Keeping one direction of a positive remainder for a particle on the 3-sphere

(a) A particle on the unit 3-sphere has H = −∇² + V with V = −cos θ + cos²θ + 6 cos³θ (ħ²/2m = 1), where θ is the angle from a pole. E₀ is its lowest energy. Compare V with a solvable potential, then improve that bound by the Cauchy–Schwarz inequality.
(b) As in (a), with V = −cos θ + 2 cos²θ + 6 cos³θ.
(c) As in (a), with V = −cos θ + 4 cos²θ + 6 cos³θ.

Bounds are rounded outwards (lower ones down, upper ones up). Percentages come from the rounded numbers as printed.

(a) The ground state has no node, so work among functions of θ alone. Here ∇²ψ = ψ″ + 2ψ′ cot θ, with weight sin²θ. With c = cos θ ∈ [−1, 1], V = 6c³ + c² − c.

Without V, H₀ has the levels n(n + 2), with φ = 1 at energy e₀ = 0 and a gap Δ = 3 above it. The remainder P = V + 4 is nonnegative,
  V + 4 = 6c³ + c² − c + 4 = (c + 1)[6(c − 5/12)² + 71/24] ≥ 0
and dropping it gives E₀ ≥ −4.

Keep instead P ≥ |Pφ⟩⟨Pφ|/⟨P⟩ and H₀ ≥ e₀ + Δ(1 − |φ⟩⟨φ|). Their sum exceeds e₀ by at least the lower eigenvalue δ of a 2 × 2 matrix on the span of φ and Pφ, with trace Δ + ⟨P²⟩/⟨P⟩ and determinant Δ⟨P⟩. Averaging over the normalized measure, ⟨cⁿ⁺²⟩/⟨cⁿ⟩ = (n + 1)/(n + 4) and odd moments vanish, so ⟨c²⟩ = 1/4, ⟨c⁴⟩ = 1/8 and ⟨c⁶⟩ = 5/64. Then
  ⟨P⟩ = ⟨6c³ + c² − c + 4⟩ = 1/4 + 4 = 17/4
  ⟨P²⟩ = ⟨36c⁶ + 12c⁵ − 11c⁴ + 46c³ + 9c² − 8c + 16⟩ = 45/16 − 11/8 + 9/4 + 16 = 315/16
  trace = 3 + (315/16)/(17/4) = 519/68 and determinant = 51/4
so E₀ ≥ −4 + δ = −4 + 519/136 − √((519/136)² − 51/4) > −1.531. From above, φ itself gives E₀ ≤ −4 + 17/4 = 1/4 = 0.25.

Take ψ = 1 − c/2, so that ψ′ = (1/2) sin θ. With the same moments,
  norm = ⟨c²/4 − c + 1⟩ = 1/16 + 1 = 17/16
  kinetic = ⟨−c²/4 + 1/4⟩ = −1/16 + 1/4 = 3/16
  potential = ⟨3c⁵/2 − 23c⁴/4 + 19c³/4 + 2c² − c⟩ = −23/32 + 1/2 = −7/32
and E₀ ≤ (3/16 − 7/32)/(17/16) = −1/34 < −0.029.

So −1.531 ≤ E₀ ≤ −0.029, a gap of 38% of the zero-point energy (3.92). Numerically (uncertified) E₀ ≈ −0.0758. On the same scale the lower bounds −4.000 and −1.531 miss it by 100% and 37%, and the upper bounds 0.250 and −0.029 by 8.3% and 1.2%. The projection recovers 63% of what dropping P lost. Temple's inequality can't use this φ and this gap, because ⟨P⟩ ≥ Δ.

(b) With c = cos θ ∈ [−1, 1], V = 6c³ + 2c² − c.

Without V, H₀ has the levels n(n + 2), with φ = 1 at energy e₀ = 0 and a gap Δ = 3 above it. The remainder P = V + 3 is nonnegative,
  V + 3 = 6c³ + 2c² − c + 3 = (c + 1)[6(c − 1/3)² + 7/3] ≥ 0
and dropping it gives E₀ ≥ −3.

Averaging over the normalized measure, ⟨cⁿ⁺²⟩/⟨cⁿ⟩ = (n + 1)/(n + 4) and odd moments vanish, so ⟨c²⟩ = 1/4, ⟨c⁴⟩ = 1/8 and ⟨c⁶⟩ = 5/64. Then
  ⟨P⟩ = ⟨6c³ + 2c² − c + 3⟩ = 1/2 + 3 = 7/2
  ⟨P²⟩ = ⟨36c⁶ + 24c⁵ − 8c⁴ + 32c³ + 13c² − 6c + 9⟩ = 45/16 − 1 + 13/4 + 9 = 225/16
  trace = 3 + (225/16)/(7/2) = 393/56 and determinant = 21/2
so E₀ ≥ −3 + δ = −3 + 393/112 − √((393/112)² − 21/2) > −0.838. From above, φ itself gives E₀ ≤ −3 + 7/2 = 1/2 = 0.5.

Take ψ = 1 − c/2, so that ψ′ = (1/2) sin θ. With the same moments,
  norm = ⟨c²/4 − c + 1⟩ = 1/16 + 1 = 17/16
  kinetic = ⟨−c²/4 + 1/4⟩ = −1/16 + 1/4 = 3/16
  potential = ⟨3c⁵/2 − 11c⁴/2 + 15c³/4 + 3c² − c⟩ = −11/16 + 3/4 = 1/16
and E₀ ≤ (3/16 + 1/16)/(17/16) = 4/17 < 0.236.

So −0.838 ≤ E₀ ≤ 0.236, a gap of 33% of the zero-point energy (3.21). Numerically (uncertified) E₀ ≈ 0.2090. On the same scale the lower bounds −3.000 and −0.838 miss it by 100% and 33%, and the upper bounds 0.500 and 0.236 by 9.1% and 0.84%. The projection recovers 67% of what dropping P lost. Temple's inequality can't use this φ and this gap, because ⟨P⟩ ≥ Δ.

(c) With c = cos θ ∈ [−1, 1], V = 6c³ + 4c² − c.

Without V, H₀ has the levels n(n + 2), with φ = 1 at energy e₀ = 0 and a gap Δ = 3 above it. The remainder P = V + 1 is nonnegative,
  V + 1 = 6c³ + 4c² − c + 1 = (c + 1)[(c − 1)² + 5c²] ≥ 0
and dropping it gives E₀ ≥ −1.

Averaging over the normalized measure, ⟨cⁿ⁺²⟩/⟨cⁿ⟩ = (n + 1)/(n + 4) and odd moments vanish, so ⟨c²⟩ = 1/4, ⟨c⁴⟩ = 1/8 and ⟨c⁶⟩ = 5/64. Then
  ⟨P⟩ = ⟨6c³ + 4c² − c + 1⟩ = 1 + 1 = 2
  ⟨P²⟩ = ⟨36c⁶ + 48c⁵ + 4c⁴ + 4c³ + 9c² − 2c + 1⟩ = 45/16 + 1/2 + 9/4 + 1 = 105/16
  trace = 3 + (105/16)/2 = 201/32 and determinant = 6
so E₀ ≥ −1 + δ = −1 + 201/64 − √((201/64)² − 6) > 0.17. From above, φ itself gives E₀ ≤ −1 + 2 = 1.

Take ψ = 1 − c/2 − c²/4, so that ψ′ = (c/2 + 1/2) sin θ. With the same moments,
  norm = ⟨c⁴/16 + c³/4 − c²/4 − c + 1⟩ = 1/128 − 1/16 + 1 = 121/128
  kinetic = ⟨−c⁴/4 − c³/2 + c/2 + 1/4⟩ = −1/32 + 1/4 = 7/32
  potential = ⟨3c⁷/8 + 7c⁶/4 − 9c⁵/16 − 29c⁴/4 + 9c³/4 + 5c² − c⟩ = 35/256 − 29/32 + 5/4 = 123/256
and E₀ ≤ (7/32 + 123/256)/(121/128) = 179/242 < 0.74.

So 0.17 ≤ E₀ ≤ 0.74, a gap of 33% of the zero-point energy (1.71). Numerically (uncertified) E₀ ≈ 0.712. On the same scale the lower bounds −1.00 and 0.17 miss it by 100% and 32%, and the upper bounds 1.00 and 0.74 by 17% and 1.6%. The projection recovers 68% of what dropping P lost.